A one-dimensional cluster A₄B₂ with contact forces

The real line holds four bosons A of mass 2 and two bosons B of mass 3. H = Σpᵢ²/2mᵢ + Σgᵢⱼδ(xᵢ − xⱼ) over 15 pairs (ħ = 1), where g(AA) = −1, g(AB) = −1 and g(BB) = −1. Is A₄B₂ stable, and where is the bottom E of its spectrum?

Decimal bounds, including those on the margin of stability, are rounded outwards (lower ones down, upper ones up). Percentages come from the printed bounds.

A pair of reduced mass μ has the cusp exp(−κ|x|), with κ = −μg: κ(AA) = 1 × 1 = 1, κ(AB) = 1 × 6/5 = 6/5 and κ(BB) = 1 × 3/2 = 3/2. So A₂ is bound at −½ × 1 × 1 = −1/2, AB is bound at −½ × 6/5 × 1 = −3/5 and B₂ is bound at −½ × 3/2 × 1 = −3/4.

Hall–Post: the internal kinetic energy is the sum of the pairs' relative ones with weights (mᵢ + mⱼ)/14, and each weight divides that pair's energy. That gives E ≥ −6 × (1/2)/(2/7) − 8 × (3/5)/(5/14) − (3/4)/(3/7) = −2569/100 = −25.6900.

Barta: E is at least the least Hψ/ψ of any positive ψ. The product ψ of the 15 cusps cancels every δ, and decays in each gap at the rate a = Σκ of the pairs spanning it. With vᵢ = −∂ᵢ ln ψ/mᵢ, the nine orderings up to reflection have
ordering | a | v | Hψ/ψ = −Σ½mv² | probability
AAAABB | 27/5, 44/5, 51/5, 48/5, 63/10 | −27/10, −17/10, −7/10, 3/10, 11/10, 21/10 | −1919/100 | 0.1246
AAABAB | 27/5, 44/5, 51/5, 93/10, 63/10 | −27/10, −17/10, −7/10, 3/10, 3/2, 21/10 | −1967/100 | 0.1286
AAABBA | 27/5, 44/5, 51/5, 93/10, 27/5 | −27/10, −17/10, −7/10, 3/10, 13/10, 27/10 | −2063/100 | 0.1500
AABAAB | 27/5, 44/5, 103/10, 93/10, 63/10 | −27/10, −17/10, −1/2, 1/2, 3/2, 21/10 | −1967/100 | 0.1273
AABABA | 27/5, 44/5, 103/10, 93/10, 27/5 | −27/10, −17/10, −1/2, 1/2, 13/10, 27/10 | −2063/100 | 0.1486
AABBAA | 27/5, 44/5, 103/10, 44/5, 27/5 | −27/10, −17/10, −1/2, 1/2, 17/10, 27/10 | −2111/100 | 0.0785
ABAAAB | 27/5, 93/10, 103/10, 93/10, 63/10 | −27/10, −13/10, −1/2, 1/2, 3/2, 21/10 | −1919/100 | 0.1205
ABAABA | 27/5, 93/10, 103/10, 93/10, 27/5 | −27/10, −13/10, −1/2, 1/2, 13/10, 27/10 | −403/20 | 0.0703
BAAAAB | 63/10, 93/10, 103/10, 93/10, 63/10 | −21/10, −3/2, −1/2, 1/2, 3/2, 21/10 | −1823/100 | 0.0516
The least value, in AABBAA, proves E ≥ −2111/100 = −21.1100. The probabilities go as 1/Πa, halved for AABBAA, ABAABA and BAAAAB with no separate mirror image, and averaging with their unrounded values gives E ≤ −19.9114.

The v need not be a gradient. Squaring ∂ᵢ + mᵢvᵢ proves E ≥ −max Σ½mv² whenever the separation speeds of two neighbours, before and after their exchange, add up to at least −2g: 2 for AA, 2 for AB and 2 for BB. The optimum rounds to this, with v reversed and negated in mirror images.
ordering | v | Σ½mv²
AAAABB | −2.73, −1.73, −0.73, 0.27, 1.15, 2.15 | 19.9691
AAABAB | −2.71, −1.71, −0.71, 0.3, 1.42, 2.16 | 19.9221
AAABBA | −2.68, −1.68, −0.68, 0.32, 1.32, 2.58 | 19.8908
AABAAB | −2.68, −1.68, −0.54, 0.45, 1.45, 2.19 | 19.94135
AABABA | −2.66, −1.66, −0.52, 0.48, 1.35, 2.61 | 20.01305
AABBAA | −2.63, −1.63, −0.5, 0.5, 1.63, 2.63 | 19.8976
ABAAAB | −2.66, −1.39, −0.53, 0.47, 1.47, 2.2 | 19.89645
ABAABA | −2.63, −1.36, −0.5, 0.5, 1.36, 2.63 | 19.8826
BAAAAB | −2.23, −1.5, −0.5, 0.5, 1.5, 2.23 | 19.9187
In AAABBA, for instance, AA has 2 × 1 = 2, AB has 1 + 1 = 2 with AABABA, BB has 2 × 1 = 2 and BA has 1.26 + 0.74 = 2 with AAABAB. Hence E ≥ −20.01305.

For an upper bound, let the rate in a gap depend freely on the two groups that it separates: a = 5.3 for A–A₃B₂, 6.5 for B–A₄B, 8.7 for A₂–A₂B₂, 9.4 for AB–A₃B, 9.8 for B₂–A₄, 10.2 for A₃–AB₂ and 10.3 for A₂B–A₂B.
ordering | probability, rounded to sum to 1 | v | Σ½mv² | contacts Σga
AAAABB | 0.1214 | −2.65, −1.7, −0.75, 0.2, 1.1, 13/6 | 19.37 | −5.3 − 8.7 − 10.2 − 9.8 − 6.5 = −40.5
AAABAB | 0.1266 | −2.65, −1.7, −0.75, 4/15, 1.45, 13/6 | 19.73 | −5.3 − 8.7 − 10.2 − 9.4 − 6.5 = −40.1
AAABBA | 0.1553 | −2.65, −1.7, −0.75, 4/15, 41/30, 2.65 | 20.41 | −5.3 − 8.7 − 10.2 − 9.4 − 5.3 = −38.9
AABAAB | 0.1254 | −2.65, −1.7, −8/15, 0.45, 1.45, 13/6 | 19.69 | −5.3 − 8.7 − 10.3 − 9.4 − 6.5 = −40.2
AABABA | 0.1538 | −2.65, −1.7, −8/15, 0.45, 41/30, 2.65 | 20.37 | −5.3 − 8.7 − 10.3 − 9.4 − 5.3 = −39
AABBAA | 0.0831 | −2.65, −1.7, −8/15, 8/15, 1.7, 2.65 | 20.68 | −5.3 − 8.7 − 10.3 − 8.7 − 5.3 = −38.3
ABAAAB | 0.1160 | −2.65, −41/30, −0.45, 0.45, 1.45, 13/6 | 19.37 | −5.3 − 9.4 − 10.3 − 9.4 − 6.5 = −40.9
ABAABA | 0.0711 | −2.65, −41/30, −0.45, 0.45, 41/30, 2.65 | 20.05 | −5.3 − 9.4 − 10.3 − 9.4 − 5.3 = −39.7
BAAAAB | 0.0473 | −13/6, −1.45, −0.45, 0.45, 1.45, 13/6 | 18.69 | −6.5 − 9.4 − 10.3 − 9.4 − 6.5 = −42.1
The unrounded entries give E ≤ −19.9206, and sums of 3, 8 and 24 such functions, which lack in–out correlation between identical particles, give −19.9225, −19.9238 and −19.9244 (0.49 s).

Against E ≤ −19.9244, relative gaps are 29% for Hall–Post, 6.0% for Barta and 0.035% for the unrounded v, whose bound is −19.9313 (20 ms). Uncertified, the optimum's multipliers (and the trial state) give probability 0.158 (0.155) to AAABBA, 0.156 (0.153) to AABABA and 0.126 (0.127) to AAABAB, the trial state's three likeliest orderings, while ⟨δ⟩ is 2.49 (2.48) for AA, 2.73 (2.73) for AB and 3.06 (3.07) for BB.

The same bound on the fragments gives thresholds of at least −11.6884 for A + A₃B₂, at least −10.7966 for B + A₄B, at least −6.5771 for A₂ + A₂B₂, at least −6.0985 for AB + A₃B, −23/4 for B₂ + A₄, at least −4.5975 for A₃ + AB₂ and at least −4.5326 for A₂B + A₂B. So A₄B₂ is stable, by at least 8.2360, or about 41% of |E|.